Proving the ground-state spin of an eight-dot piece of the square lattice as the repulsion varies

The dots, with one orbital each, lie on a square grid:

 1   2   3   4
         5   6   7
             8

The eight nearest-neighbour bonds are 1–2–3–4, 5–6–7, 3–5, 4–6 and 6–8. The Hamiltonian is H = −t Σ hᵢⱼ + U Σ nᵢ↑nᵢ↓ + Σ Vᵢⱼnᵢnⱼ, where hᵢⱼ = Σσ (c†ᵢσ cⱼσ + h.c.) hops along a bond. Here t = 1, so energies are in units of t. The last sum has each pair of dots once. At r spacings apart, Vᵢⱼ is 2/r rounded to 0.01.

E(S) is the finite model's lowest energy with eight electrons and total spin S. Which spin is lowest at each point of 2 ≤ U ≤ 6?

Lower bounds are rounded down, intervals where the spin is proved are rounded inwards, and those that contain a crossing outwards. Percentages come from the printed intervals.

The one-electron levels are ±2.376, ±1.414, ±0.595 and 0 (twice), so eight free electrons leave an open shell, with two in the two orbitals at 0. Values on a grid prove nothing in between, but each E is a minimum of functions linear in U, and so is concave. It therefore lies above the chord through any two lower bounds, between their points, and below the straight line ⟨H(U)⟩ of any one trial state, whose slope is that state's number of doubly occupied sites. The lower bounds below come from verified Cholesky factorizations (the numbers of multiplets are 1764 for S = 0 and 2352 for S = 1; 33 s in all), and the lines from the lowest state at each point, rounded upwards.

U | E(0) ≥ | line above E(0) | E(1) ≥ | line above E(1) | other spins ≥
2 | 23.8060 | 18.1681 + 2.819U | 24.6806 | 20.315 + 2.1829U | 26.1454
3.2 | 26.9577 | 19.21 + 2.4212U | 27.0843 | 21.2823 + 1.8132U | 28.0737
3.42 | 27.4788 | 19.7448 + 2.2615U | 27.4754 | 21.5178 + 1.7421U | 28.4058
3.5 | 27.6403 | 21.3228 + 1.8051U | 27.6137 | 21.6067 + 1.7164U | 28.5247
4 | 28.4775 | 22.1059 + 1.593U | 28.4321 | 22.2005 + 1.558U | 29.2423
4.5 | 29.2359 | 22.7531 + 1.4407U | 29.1720 | 22.8635 + 1.402U | 29.9106
5 | 29.9179 | 23.4812 + 1.2874U | 29.8340 | 23.6037 + 1.2461U | 30.5198
6 | 31.0526 | 25.1434 + 0.9849U | 30.9269 | 25.2609 + 0.9444U | 31.5259

The lines above E(0) from U = 2 and 3.2 meet at U ≈ 2.61916, at a height of 25.5515. The nearest rival chord, under E(1), is at 25.9208 there and clears both ends too, so S = 0 on that whole interval. Between U = 3.2 and 3.42, the chord under E(1) minus the line 19.21 + 2.4212U above E(0) goes from 0.12646 to −0.015104, which gives S = 0 from 3.2 up to 3.396. Between U = 3.42 and 3.2, the chord under E(0) minus the line 21.5178 + 1.7421U above E(1) goes from 0.003018 to −0.13482, which gives S = 1 from 3.42 down to 3.4152. The points were chosen one at a time, each near the middle of a long stretch that was still open. Using every interval's chords and the lines from its two ends, they decide this much:

point added | proved | share of the range left open
2 and 6 | S = 0 on (2, 2.69); S = 1 on (5.86, 6) | 79%
4 | S = 0 on (2, 2.92); S = 1 on (3.95, 4.16) and (5.64, 6) | 63%
5 | S = 0 on (2, 2.92); S = 1 on (3.95, 4.38) and (4.57, 6) | 31%
3.5 | S = 0 on (2, 3.01); S = 1 on (3.47, 4.38) and (4.57, 6) | 16%
3.2 | S = 0 on (2, 3.39); S = 1 on (3.46, 4.38) and (4.57, 6) | 6.5%
4.5 | S = 0 on (2, 3.39); S = 1 on (3.46, 6) | 1.8%
3.42 | S = 0 on (2, 3.4122); S = 1 on (3.4152, 6) | 0.075%

The singlet and the triplet cross somewhere in 3.4122 ≤ U ≤ 3.4152. At U = 3.42 their lines' slopes are 2.2615 and 1.7421, so raising U favours the triplet.